An electron in a tetragonal nanocrystal with 22 facets

In nm, the crystal is cut out by z ≤ 4, x + y ≤ 6, x + z ≤ 6 and x + 2z ≤ 9, with their images under all sign changes and the exchange of x and y. Bound the lowest eigenvalue λ of the continuum −∇² with hard walls, and the confinement energy 38.1λ/m meV for an effective mass of m = 0.13 electron masses.

Bounds are rounded outwards (lower ones down, upper ones up). Gaps, percentages and energies in meV come from the printed bounds.

facet | copies | corners | area | distance from (0, 0, 0) | copies×area/distance
z = 4 | 2 | (−1, −1, 4), (1, −1, 4), (1, 1, 4), (−1, 1, 4) | 4 | 4 | 2
x + y = 6 | 4 | (3, 3, −3), (0, 6, 0), (3, 3, 3), (6, 0, 0) | 18√2 | 3√2 | 24
x + z = 6 | 8 | (6, 0, 0), (3, 3, 3), (3, −3, 3) | 9√2 | 3√2 | 24
x + 2z = 9 | 8 | (1, −1, 4), (3, −3, 3), (3, 3, 3), (1, 1, 4) | 4√5 | 9√5/5 | 160/9

The volume is 32/3 + 144 + 144 + 96 = 1184/3, and a ball of that volume has a lower level (Faber–Krahn), so λ ≥ 0.4766. A trial state that is constant on scaled copies of the surface gives λ ≤ π²Σ(area/distance)/(3×volume) ≈ π²×67.778/(3×394.67), at most 0.5650.

The section at height z or −z has the area S = 72 − 4z² for 0 ≤ z ≤ 3 and 324 − 144z + 16z² for 3 ≤ z ≤ 4. By Faber–Krahn in the plane it costs at least V = (2.4048255…)²π/S, so the lowest level of −f″ + Vf is a lower bound. With each slab's least V, integrate −f″ + Vf = 0.441f downwards from f(4) = 0:

down to z | largest S | V ≥ | −f′/f
3.75 | 9.000 | 2.01 | 4.13
3.5 | 16.00 | 1.13 | 2.13
3.25 | 25.00 | 0.726 | 1.44
3 | 36.00 | 0.504 | 1.07
2.75 | 41.75 | 0.435 | 0.843
2.5 | 47.00 | 0.386 | 0.685
2.25 | 51.75 | 0.351 | 0.565
2 | 56.00 | 0.324 | 0.470
1.75 | 59.75 | 0.304 | 0.389
1.5 | 63.00 | 0.288 | 0.320
1.25 | 65.75 | 0.276 | 0.258
1 | 68.00 | 0.267 | 0.201
0.75 | 69.75 | 0.260 | 0.148
0.5 | 71.00 | 0.255 | 0.098
0.25 | 71.75 | 0.253 | 0.049
0 | 72.00 | 0.252 | 0.0020

With no node and f still growing at the middle, λ ≥ 0.441. Among states even under x → −x, y → −y and z → −z, Liu's Crouzeix–Raviart bound (7272 faces) puts the first two levels above 0.476 and 1.31. Given the second, Lehmann–Goerisch turns each Ritz upper bound into a lower one, here with polynomials on 80 tetrahedra:

degree | functions | lower | upper | gap/upper | time
2 | 114 | 0.4984 | 0.5037 | 1.1% | 30 ms
3 | 374 | 0.50030 | 0.50066 | 0.072% | 40 ms
4 | 876 | 0.500420 | 0.500504 | 0.017% | 80 ms
6 | 2926 | 0.500455 | 0.500469 | 0.0028% | 0.6 s

With 0.500455 ≤ λ ≤ 0.500469, the energy is 146.671 to 146.676 meV, of which Faber–Krahn proves 95% and the slices 88%. The lowest level that is odd under x → −x lies in [0.97677, 0.97697], by the same method, so it is 139.59 to 139.66 meV higher. The lowest level that is odd under z → −z lies in [1.10649, 1.10687], by the same method, so it is 177.61 to 177.73 meV higher.